Bounds from concavity in the extended Hubbard model of poly(thieno[3,2-b]thiophene-2,5-diyl)

An infinite chain of C6H2S2 units is modelled by one π orbital on each of the sites A, B, D, E, G, L (carbon); C, F (sulfur). Each cell's bonds, with the far end's cell offset in brackets, are of six types:
  α: A–B, G–L, with t = 2.6
  β: D–E, with t = 2.6
  γ: B–D, E–G, with t = 2.2
  δ: L–A(1), with t = 2.2
  ζ: A–C, F–L, with t = 1.7
  θ: C–E, D–F, with t = 1.7
Coordination numbers are 3 for A, D, E and L, and 2 for B, C, F and G.

  H = Σ_bonds [−t T_ij + V q_i q_j] + Σ_sites (U/2) q_i²,

with T_ij = Σ_σ (c†_iσ c_jσ + h.c.) and q_i = n_i − Z_i. Here V = 2 and U = 6; Z = 1 on A, B, D, E, G and L; Z = 2 on C and F. Energies are in eV. There are n = 19/16 electrons per site, or 19/2 per cell (the neutral chain has 10 per cell, so it is doped), and e is the ground-state energy per site. What do energy bounds at other values of V prove about w = ⟨∂H/∂V⟩ per site, in any ground state at V = 2?

Bounds on e and w are rounded outwards (lower ones down, upper ones up). Gaps come from the printed numbers.

Here w = 0.25⟨q_i q_j on α bonds⟩ + 0.125⟨q_i q_j on β bonds⟩ + 0.25⟨q_i q_j on γ bonds⟩ + 0.125⟨q_i q_j on δ bonds⟩ + 0.25⟨q_i q_j on ζ bonds⟩ + 0.25⟨q_i q_j on θ bonds⟩, averaged over equivalent terms. The ground state at V = 2 is a trial state at any other V, so e(V) ≤ e(2) + (V − 2)w. A lower bound at a larger V therefore limits w from below, and one at a smaller V from above.

Lower bounds come from Anderson's argument. In a symmetry-averaged state equivalent terms have equal means, so one cell of H − μ Σ q_i has the same mean as any cluster operator h with the same total coefficient for each type of term. That mean is at least the lowest level of h over all particle numbers, or the sum of these if several clusters share h. The equivalent sites are A ~ L, B ~ G, C ~ F and D ~ E. The coefficients are optimized on the sites B0 D0 E0 F0 (I) and F0 G0 L0 A1 (II), and then on B0 D0 E0 F0 G0 L0 A1, there with T_ij and S_i·S_j allowed on further pairs (S_i the spin at i), in 2 s a point. Sites are named by position, so B1 is site B of cell 1. Upper bounds are from matrix-product states of bond dimension up to 56. The gap between the two is given relative to the energy that the upper bound gains over uncorrelated sites, filled at random so as to minimize just the on-site terms.

At V = 2, with sites numbered from 1 as listed, the coefficients on four sites, at μ = −0.9, round to
  h on I = −2.6 T_23 − 4.4 T_12 − 3.4 T_24 + 2.52 q_1² + 2.97 q_4² + 6.1 q_2² − 0.1 q_3² + 2 q_2 q_3 + 4 q_1 q_2 + 4 q_2 q_4 + 0.69 q_1 + 0.61 q_4 + 1.83 q_2 − 0.03 q_3.
  h on II = −5.2 T_23 − 2.2 T_34 − 3.4 T_13 + 6.05 q_3² − 0.05 q_4² + 3.48 q_2² + 3.03 q_1² + 4 q_2 q_3 + 2 q_3 q_4 + 4 q_1 q_3 + 1.91 q_3 − 0.11 q_4 + 1.11 q_2 + 1.19 q_1.
With 0, 1, 2, … electrons the lowest levels are about 30.69, 9.51, −3.84, −8.10, −9.522, −9.523, −9.527, −0.07, 17.01 on I; 30.31, 8.91, −4.69, −9.10, −10.163, −10.168, −10.167, 0.49, 18.39 on II. The proved minima give e ≥ [−9.5270 − 10.1677 + 0.9 × 0.5]/8 ≥ −2.406. A separate certificate, not shown, has less rounded coefficients, and its own minima over all particle numbers give −2.405.

At V = 4, the coefficients on four sites, at μ = −0.09, round to
  h on I = −2.6 T_23 − 4.4 T_12 − 3.4 T_24 + 3.25 q_1² + 2.93 q_4² + 4.48 q_2² + 1.52 q_3² + 4 q_2 q_3 + 8 q_1 q_2 + 8 q_2 q_4 + 0.03 q_1 − 0.32 q_4 + 0.59 q_2 − 0.41 q_3.
  h on II = −5.2 T_23 − 2.2 T_34 − 3.4 T_13 + 4.37 q_3² + 1.63 q_4² + 2.75 q_2² + 3.07 q_1² + 8 q_2 q_3 + 4 q_3 q_4 + 8 q_1 q_3 + 0.77 q_3 − 0.59 q_4 + 0.15 q_2 + 0.5 q_1.
The levels are about 49.40, 15.71, −9.30, −11.290, −10.83, −11.302, −11.306, 1.08, 21.46 on I; 47.70, 14.07, −11.07, −12.838, −12.55, −12.829, −12.826, 0.18, 21.08 on II. The proved minima give e ≥ [−11.3064 − 12.8385 + 0.09 × 0.5]/8 ≥ −3.013. A separate certificate with less rounded coefficients gives −3.011.

The table's other lower bounds, including all those on 7 sites, come from separate certificates that are not shown. Unless stated otherwise, what follows uses the better lower bound in each row.
V | lower bound, 4 sites | lower bound, 7 sites | upper bound | uncorrelated sites | gap
0 | −2.066 | −1.800 | – | – | –
0.5 | −2.143 | −1.865 | – | – | –
1 | −2.225 | −1.938 | −1.761 | 0.191 | 9.1%
1.5 | −2.312 | −2.019 | – | – | –
2 | −2.405 | −2.109 | −1.907 | 0.195 | 9.6%
3 | −2.620 | −2.331 | – | – | –
4 | −3.011 | −2.628 | −2.362 | 0.202 | 10%
6 | −4.261 | −3.556 | – | – | –
8 | −5.775 | −4.918 | – | – | –

The chords from V = 2 are:
  to 0: w ≤ (−1.907 + 1.800)/2 ≤ −0.053
  to 0.5: w ≤ (−1.907 + 1.865)/1.5 ≤ −0.028
  to 1: w ≤ (−1.907 + 1.938) ≤ 0.031
  to 1.5: w ≤ (−1.907 + 2.019)/0.5 ≤ 0.224
  to 3: w ≥ (−2.331 + 1.907) ≥ −0.424
  to 4: w ≥ (−2.628 + 1.907)/2 ≥ −0.361
  to 6: w ≥ (−3.556 + 1.907)/4 ≥ −0.413
  to 8: w ≥ (−4.918 + 1.907)/6 ≥ −0.502
So −0.361 ≤ w ≤ −0.053, from V = 4 and 0. The trial state has −0.164 (uncertified). With four sites the range is −0.552 to 0.080. The short chord to 3 is not the best, and over so small a step the gap 0.202 amounts to 0.20 in w.

At V = 1 the best chords go to 3 and 0: w ≥ (−2.331 + 1.761)/2 ≥ −0.285 and w ≤ (−1.761 + 1.800) ≤ 0.039, against −0.130 in the trial state.
At V = 4 the best chords go to 6 and 0.5: w ≥ (−3.556 + 2.362)/2 ≥ −0.597 and w ≤ (−2.362 + 1.865)/3.5 ≤ −0.142, against −0.320 in the trial state.
These two ranges overlap, so they do not prove that w changes at all. Concavity also fills in the table: e(2.5) is at least the average of −2.109 and −2.331, so at least −2.220, and at most −1.907 + 0.5 × (−0.053) ≤ −1.933 eV.